Anisotropic Rabi model with a Kerr term: which of two sectors lies lower

A doublet (σz = ±1, σ₊ = σ₋† = |↑⟩⟨↓|) couples to an untruncated oscillator a. In units of a's quantum,
H = a†a + 0.25σz + 0.5a†²a² + 0.6(aσ₊ + a†σ₋) + (a†σ₊ + aσ₋).
E₁ is the lowest energy among the states that H connects to |0,↓⟩ (no quanta), and E₂ the same for |0,↑⟩. Enclose E₂ − E₁.

Bounds, which may include a small safety margin, are rounded outwards (lower ones down, upper ones up), and pivots are rounded down. Gaps come from the printed numbers.

First sector. aσ₊ annihilates |0,↓⟩, and a†σ₊ and a†σ₋ alternately generate |0,↓⟩, |1,↑⟩, |2,↓⟩, |3,↑⟩, |4,↓⟩, …. In this chain d(n) = ⟨n|H|n⟩ and β(n) = ⟨n−1|H|n⟩², counting sites from 0.
|2j,↓⟩: d(2j) = 2j − 0.25 + 0.5(2j)(2j−1) = 2j² + j − 0.25, β(2j) = 0.36(2j).
|2j+1,↑⟩: d(2j+1) = (2j+1) + 0.25 + 0.5(2j+1)(2j) = 2j² + 3j + 1.25, β(2j+1) = 2j+1.
Thus d = −0.25, 1.25, 2.75, 6.25, 9.75, 15.25, 20.75, 28.25, … and β = 0, 1, 0.72, 3, 1.44, 5, 2.16, 7, ….

Second sector. aσ₋ annihilates |0,↑⟩, and a†σ₋ and a†σ₊ alternately generate |0,↑⟩, |1,↓⟩, |2,↑⟩, |3,↓⟩, |4,↑⟩, ….
|2j,↑⟩: d(2j) = 2j + 0.25 + 0.5(2j)(2j−1) = 2j² + j + 0.25, β(2j) = 2j.
|2j+1,↓⟩: d(2j+1) = (2j+1) − 0.25 + 0.5(2j+1)(2j) = 2j² + 3j + 0.75, β(2j+1) = 0.36(2j+1).
Thus d = 0.25, 0.75, 3.25, 5.75, 10.25, 14.75, 21.25, 27.75, … and β = 0, 0.36, 2, 1.08, 4, 1.8, 6, 2.52, ….

In the first sector, ψ = (20, −11, 3, −1) has Σψ² = 531 and Σdψ² = −100 + 151.25 + 24.75 + 6.25 = 82.25, and the links subtract 2(220√1 + 33√0.72 + 3√3) ≥ 506.39, so ⟨H⟩ ≤ (82.25 − 506.39)/531 ≤ −0.798. For any weight q > 0, a link can lower the energy by at most qψ(n)² + (β/q)ψ(n−1)², by a completed square. So H ≥ diag R, with R(n) = d(n) − q(n) − β(n+1)/q(n+1) and q(0) = 0. In the second sector, q(2j) = 2.5(2j) and q(2j+1) = 1.6(2j+1) give
R(2j) = 2j² + j + 0.25 − 2.5(2j) − 0.225 = 2j² − 4j + 0.025,
R(2j+1) = 2j² + 3j + 0.75 − 1.6(2j+1) − 0.4 = 2j² − 0.2j − 1.25.
Beyond site 3, R(n) ≥ R(4) = 0.025 ≥ x = −0.392, so there the pivots of H − x, eliminated inwards by p(n) = d(n) − x − β(n+1)/p(n+1), are at least q(n). From q(4) = 10, rounding down:
p(3): 6.142 − 4/10 → 5.742
p(2): 3.642 − 1.08/5.742 → 3.453
p(1): 1.142 − 2/3.453 → 0.562
p(0): 0.642 − 0.36/0.562 → 0.001
All are positive, so E₂ ≥ −0.392 > −0.798 ≥ E₁.

Conversely, for E₂, ψ = (19, −20, 8, −1) has Σψ² = 826 and Σdψ² = 90.25 + 300 + 208 + 5.75 = 604, and the links subtract 2(380√0.36 + 160√2 + 8√1.08) ≥ 925.17, so ⟨H⟩ ≤ (604 − 925.17)/826 ≤ −0.388. For E₁, q(2j) = 1.5(2j) and q(2j+1) = 2(2j+1) give
R(2j) = 2j² + j − 0.25 − 1.5(2j) − 0.5 = 2j² − 2j − 0.75,
R(2j+1) = 2j² + 3j + 1.25 − 2(2j+1) − 0.24 = 2j² − j − 0.99.
Beyond site 3, R(n) ≥ R(4) = 3.25 ≥ x = −0.801, and from q(4) = 6:
p(3): 7.051 − 1.44/6 → 6.811
p(2): 3.551 − 3/6.811 → 3.11
p(1): 2.051 − 0.72/3.11 → 1.819
p(0): 0.551 − 1/1.819 → 0.001
Hence 0.406 ≤ E₂ − E₁ ≤ −0.388 + 0.801 = 0.413.

With more digits, and the two gaps' sum relative to the splitting of about 0.409:
last site kept | E₁ | E₂ | both gaps/splitting | decided | time
1 | [−0.802, −0.749] | [−1.98, −0.14] | 4.6 | no | 7 ms
2 | [−0.8010, −0.7934] | [−0.394, −0.376] | 0.063 | yes | 7 ms
3 | [−0.79994, −0.79968] | [−0.39093, −0.38992] | 0.0031 | yes | 7 ms
4 | [−0.7998345, −0.7998272] | [−0.390884, −0.390862] | 7.2e-5 | yes | 7 ms
So 0.408943 ≤ E₂ − E₁ ≤ 0.408973 from the last row, against 0.5 without the coupling. The last row's upper states have ⟨a†a⟩ ≈ 0.265 and ⟨σz⟩ ≈ −0.542, against ⟨a†a⟩ ≈ 0.660 and ⟨σz⟩ ≈ 0.019 (uncertified).

With the couplings scaled by λ:
λ | E₂ − E₁
0.25 | [0.496, 0.497]
0.5 | [0.481, 0.482]
0.75 | [0.452, 0.453]
1 | [0.408, 0.409]
1.25 | [0.355, 0.356]
1.5 | [0.297, 0.298]
2 | [0.181, 0.182]